Free energy of the spin-½ Ising antiferromagnet in a tilted field on the edge-decorated cubic lattice with two types of bond at T = 3

The infinite edge-decorated cubic lattice has sites A, B, C and D in each cell (x,y,z). With a bare letter meaning cell 0, the bonds of type 1 are the translates of A–C, A–C(0,0,−1), B–C, B–C(−1,0,0) and C–D; those of type 2 are the translates of C–D(0,−1,0). Each site has Pauli matrices X, Y, Z, and H is the sum of ZᵢZⱼ over bonds of type 1, (1/2) ZᵢZⱼ over bonds of type 2 and −Xᵢ − Zᵢ over sites. Bound f = −T ln tr e^(−H/T) per site.

Bounds are rounded outwards (lower ones down, upper ones up). Gaps and their scale Δ come from the printed numbers, and Δ is rounded up.

Cover the lattice with copies of a tile of N sites. The product of their Gibbs states gives Nf ≤ −T ln tr e^(−H_tile/T) + ⟨cut bonds⟩ (Gibbs–Bogoliubov).

The tile 1 = A, 2 = B, 3 = C, 4 = D has these levels.
−6.036, −4.020, −2.604 (×2), −1.972, −1.381, −1 (×2), 0.110 (×2), 0.222, 1.739, 3.494 (×2), 3.600, 7.847
With them unrounded, the trace is e^(2.01) + e^(1.34) + 2e^(0.87) + e^(0.66) + e^(0.46) + … ≈ 26.78, and the cut bonds add 0.021, so f ≤ −2.4604.

These are the bounds from the tiles found to keep the most squared coupling, with times that leave out that search.
N | bonds kept | f ≤ | time
4 | 3 of 6 | −2.4604 | 0.02 s
8 | 7 of 12 | −2.4840 | 0.07 s

Now order the sites by z, then y, then x, then letter. Give each a shield, a few earlier sites, and let h be its bonds to earlier sites plus its field. By strong subadditivity, f is at least the mean over sites of ⟨h⟩ − T[S(site and shield) − S(shield)]. Each term alone is at least −T ln λmax(R), where R is e^(−h/T) traced over the site.
A has the earlier neighbour C(0,0,−1), and R has eigenvalues 2.112, 2.582. Its shield then grows by D(0,−1,0), C(−1,0,0), D(1,−1,0).
B has the earlier neighbour C(−1,0,0), and R has eigenvalues 2.112, 2.582. Its shield then grows by A, D(0,−1,0), D(1,−1,0).
C has the earlier neighbours B, A, D(0,−1,0), and R has eigenvalues 2.141 (×3), 2.372 (×3), 2.861, 3.662. Its shield then grows by D(1,−1,0).
D has the earlier neighbour C, and R has eigenvalues 2.112, 2.582. Its shield then grows by C(0,1,−1), D(−1,0,0), C(1,1,−1).
So −(3/4) ln(2.582 × 2.582 × 3.662 × 2.582) gives f ≥ −3.11. The Markov entropy decomposition instead minimizes that mean over density matrices that agree wherever their images under H's symmetries overlap, with shields grown to k sites. Its gap to the best tiling's f ≤ −2.4840 is given relative to Δ = 0.492, the most that the best lower bound lets f lie below −T ln 2.
k | unknown averages | f ≥ | gap/Δ | time
1 | 92 | −2.6391 | 32% | 0.2 s
2 | 149 | −2.5841 | 20% | 0.3 s
3 | 370 | −2.5739 | 18% | 0.6 s
4 | 1699 | −2.5706 | 18% | 9 s

These are some uncertified averages in the density matrices that attain those bounds.
average | k = 1 | k = 2 | k = 4
⟨ZZ⟩ on A, C | −0.451 | −0.404 | −0.378
⟨ZZ⟩ on C, D | −0.338 | −0.370 | −0.359
⟨ZZ⟩ on C, D(0,−1,0) | −0.449 | −0.281 | −0.247
⟨X⟩ on A | 0.271 | 0.281 | 0.283
⟨Z⟩ on A | 0.351 | 0.385 | 0.398
⟨X⟩ on C | 0.257 | 0.256 | 0.260
⟨Z⟩ on C | −0.213 | −0.272 | −0.274
⟨X⟩ on D | 0.281 | 0.291 | 0.292
⟨Z⟩ on D | 0.348 | 0.383 | 0.388

With translations as the only lattice symmetry, k = 2 gives −2.6043. For comparison, the high-temperature series −T ln 2 − (53/32)T⁻¹ + (11/8)T⁻² − (2207/768)T⁻³ is no bound. It is set beside the bounds on f here.
T | k = 2 ≥ | tiles ≤ | series
12 | −8.450 | −8.429 | −8.448
6 | −4.415 | −4.371 | −4.410
3 | −2.585 | −2.484 | −2.585
3/2 | −2.067 | −1.869 | −2.384
3/4 | −2.035 | −1.942 | −7.095